⁴³Ca in the f7/2–p3/2–p1/2–f5/2 shell model with a surface delta force, spin 5/2

⁴³Ca is modelled as three neutrons outside an inert ⁴⁰Ca core, in the finite basis of the orbits 0f7/2, 1p3/2, 1p1/2 and 0f5/2 at ε = 0, 2.1, 4 and 6.5 MeV. They interact only through the surface delta force −4πA δ(Ω₁₂), with all radial integrals set to 1 and A = 0.4 MeV. Bound E, the lowest of the 28 levels with spin I = 5/2.

Bounds are rounded outwards (lower ones down, upper ones up). Gaps come from the printed numbers, and each set of other percentages is rounded to sum to 100%, counting any unlisted rest.

Some diagonal elements of the interaction V, in MeV:
f7/2–f7/2, J = 0, 2, 4, 6: −1.60, −0.38, −0.19, −0.09
f7/2–p3/2, J = 2…5: −0.82, 0, −0.25, 0
f7/2–p1/2, J = 3, 4: 0, −0.36
p3/2–p3/2, J = 0, 2: −0.80, −0.16
p3/2–p1/2, J = 1, 2: 0, −0.32
p1/2–p1/2, J = 0: −0.40
Between J = 0 pairs in f7/2, p3/2, p1/2, f5/2, V ≈ [−1.60, −1.13, −0.80, −1.39; −1.13, −0.80, −0.57, −0.98; −0.80, −0.57, −0.40, −0.69; −1.39, −0.98, −0.69, −1.20].

Average over all determinants of (f7/2)³. Pair counts times means of the unrounded V are 3·(−0.229) for f7/2–f7/2. With Σε = 0, this centroid, taken without regard to spin, is −0.69.

H is the sum over 3 pairs of V + (ε₁ + ε₂)/2, whose lowest eigenvalues are at least −2.528 (J = 0), −1.127 (J = 2), −0.374 (J = 4) and −0.112 (J = 6). So E ≥ 3·(−2.528) ≥ −7.59. By Sasaki's bound one pair state holds at most (3 − 1)/2 = one pair, so filling the multiplets gives E ≥ 1·(−2.528) + 2·(−1.127) ≥ −4.79.

Minimizing ⟨H⟩ over two-body density matrices that obey necessary conditions gives a lower bound. Coupled to good angular momentum, the matrix has 94 entries, with ⟨I²⟩ = 35/4 (which fixes the spin only on average). D, Q and G require ⟨O†O⟩ ≥ 0 for O = aa, a†a† and a†a, and T1 and T2 require ⟨O†O + OO†⟩ ≥ 0 for a†a†a† and a†a†a, in blocks labelled by the rank of O. Where a row's optimum clearly violates a block not yet imposed, one is named.
conditions | blocks, largest size | E ≥ | gap | violated eigenvalue | time
D | 7, 8 | −4.63 | 81% | G(3): −0.17 | 40 ms
DQ | 14, 8 | −4.63 | 81% | G(3): −0.17 | 70 ms
DG | 15, 13 | −2.95 | 39% | T2(3/2): −0.039 | 0.1 s
DQG | 22, 13 | −2.95 | 39% | T2(3/2): −0.039 | 0.2 s
+T1 | 31, 28 | −2.95 | 39% | T2(3/2): −0.039 | 0.4 s
+T2 | 41, 89 | −2.84 | 36% | – | 3 s
From above, diagonalization (108 states, 30 ms) gives −1.39. So −2.84 ≤ E ≤ −1.39 MeV, with the lower bound from the +T2 row, whose own certificate isn't printed. Gaps to that upper bound are shares of 4.00 MeV, the depth of V's lowest eigenvalue.

In the trial state, the DQG certificate's squares make up its gap of 1.56 MeV (G 98%, D 2%). Of its 8 G blocks, these matter most. Listed, from unrounded values, are the lowest eigenvalue at the DQ optimum, the MeV lost if the block is dropped, its squares' value in the trial state, and the main transitions in its leading square.
block | eigenvalue | loss | value | transitions
(3) | −0.17 | 0.39 | 0.56 | 18% f5/2→f7/2, 15% f5/2→p1/2, 13% f5/2→f5/2
(5) | −0.06 | 0.12 | 0.68 | 39% f5/2→f7/2, 24% p3/2→f7/2, 21% f7/2→f7/2
(1) | −0.07 | 0.081 | 0.12 | 45% f5/2→p3/2, 28% f5/2→f7/2, 8% p3/2→f5/2
(2) | −0.06 | 0.019 | 0.14 | 39% f5/2→p3/2, 16% p1/2→p3/2, 15% f5/2→p1/2

The orbits' occupations (uncertified), and the number of pairs in the fullest J = 0 state:
optimum | f7/2 | p3/2 | p1/2 | f5/2 | pairs
DQ | 2.54 | 0.29 | 0.07 | 0.10 | 1.79
DQG | 2.77 | 0.16 | 0.03 | 0.04 | 1.23
+T1 | 2.77 | 0.16 | 0.03 | 0.04 | 1.23
+T2 | 2.79 | 0.14 | 0.03 | 0.04 | 1.15
diagonalization | 2.77 | 0.19 | 0.02 | 0.01 | <0.001

The lowest level of each of these spins, with the same H, has these two lower bounds and upper bound:
I | DQG | +T2 | E ≤
1/2 | −3.15 | −3.13 | 1.27
3/2 | −3.07 | −3.03 | −1.15
5/2 | −2.95 | −2.84 | −1.39
7/2 | −2.76 | −2.57 | −2.07
9/2 | −2.49 | −2.20 | −0.72
11/2 | −2.06 | −1.73 | −0.80
13/2 | −1.53 | −1.16 | 1.59
These figures can't order I = 1/2, 3/2, 5/2 or 9/2 against I = 7/2. Above the I = 7/2 level, I = 11/2 lies at 0.34 to 1.77 and I = 13/2 lies at 0.91 to 4.16 MeV.